A particle in a convex heptagon

The vertices are A(0, 0), B(3, 0), C(5, 1), D(3, 4), E(2, 4), F(1, 3) and G(0, 1). Bound the lowest eigenvalue λ of the continuum −∇² with hard walls.

Bounds are rounded outwards (lower ones down, upper ones up), and mean energies are rounded up. Gaps and errors come from the printed bounds.

Each side has a linear function d that vanishes on it, and a point's distance from it is d/|∇d|.

side | function | length | value at (2, 2) | length/distance
AB | d₁ = y | 3 | 2 | 3/2
BC | d₂ = 2y + 3 − x | √5 | 5 | 1
CD | d₃ = 17 − 3x − 2y | √13 | 7 | 13/7
DE | d₄ = 4 − y | 1 | 2 | 1/2
EF | d₅ = x + 2 − y | √2 | 2 | 1
FG | d₆ = 2x + 1 − y | √5 | 3 | 5/3
GA | d₇ = x | 1 | 2 | 1/2

The area is S = 13.5, the perimeter P = 14.492, and the last column adds up to Q = 8.0238. As 7d₁ + 2d₃ + 3d₆ = 37, the inradius is R ≤ 37/(7 + 2√13 + 3√5) ≤ 1.769. With j = 2.4048255… the first zero of J₀, the classical inequalities for convex regions give:

name | inequality | bound
Hersch | λ ≥ (π/2R)² | 0.7884
Makai | λ ≥ (πP/4S)² | 0.7108
Faber–Krahn | λ ≥ πj²/S | 1.345
Pólya–Szegő | λ ≤ j²Q/2S | 1.719
Pólya | λ ≤ (πP/2S)² | 2.844

Next, |∇ψ|² = (5/6)(∂yψ)² + (1/10)(2∂xψ + ∂yψ)² + (1/15)(3∂xψ − ∂yψ)². The longest chords in these directions are 4×(0, 1) (between E and (2, 0)), (17/8)×(2, 1) (between A and (17/4, 17/8)) and (10/7)×(3, −1) (between C and (5/7, 17/7)). On a chord t×v, the squared derivative along v costs at least π²/t², so λ ≥ π²(5/96 + 32/1445 + 49/1500) ≥ 1.055.

Barta's bound is the infimum of −∇²φ/φ for a positive φ. With φ = d₁^0.5 d₂^0.5 d₃ d₅^0.4 d₆^0.6 d₇^0.4 that ratio is

0.25/d₁² + 1.25/d₂² + 0.48/d₅² + 1.2/d₆² + 0.24/d₇² − 1/(d₁d₂) + 2/(d₁d₃) + 0.4/(d₁d₅) + 0.6/(d₁d₆) + 1/(d₂d₃) + 1.2/(d₂d₅) + 2.4/(d₂d₆) + 0.4/(d₂d₇) + 0.8/(d₃d₅) + 4.8/(d₃d₆) + 2.4/(d₃d₇) − 1.44/(d₅d₆) − 0.32/(d₅d₇) − 0.96/(d₆d₇).

Exact Bernstein coefficients on 12 triangles show it to be at least 0.983. At (2.1, 1.8), where d = (1.8, 4.5, 7.1, 2.2, 2.3, 3.4, 2.1), it is 0.9859. This bound is below Faber–Krahn's.

Crouzeix–Raviart elements prove λ₂ ≥ 3.44, so Temple's bound is mean − variance/(3.44 − mean). The trial states are d₁d₂d₃d₄d₅d₆d₇ times a polynomial. The mean energy and variance below belong to the polynomial that is best for Temple, and Rayleigh's upper bound has its own.

degree | terms | mean | variance | Temple | Rayleigh | gap/Rayleigh | time
0 | 1 | 1.964 | 2.357 | 0.367 | 1.964 | 81% | 5 ms
1 | 3 | 1.728 | 1.625 | 0.778 | 1.704 | 54% | 7 ms
2 | 6 | 1.76821 | 1.3863 | 0.938 | 1.601 | 41% | 8 ms
4 | 15 | 1.797 | 1.263 | 1.028 | 1.529 | 33% | 10 ms
6 | 28 | 1.780 | 1.138 | 1.094 | 1.506 | 27% | 40 ms
8 | 45 | 1.752 | 1.018 | 1.148 | 1.4976 | 23% | 80 ms

Lehmann–Goerisch with 891 quintic finite-element functions gives 1.492140 ≤ λ ≤ 1.492142. Measured from the latter, Temple's error at degree 8 is about 63 times Rayleigh's. At F, with 161.6°, ψ grows as r^1.11, but these polynomials as r².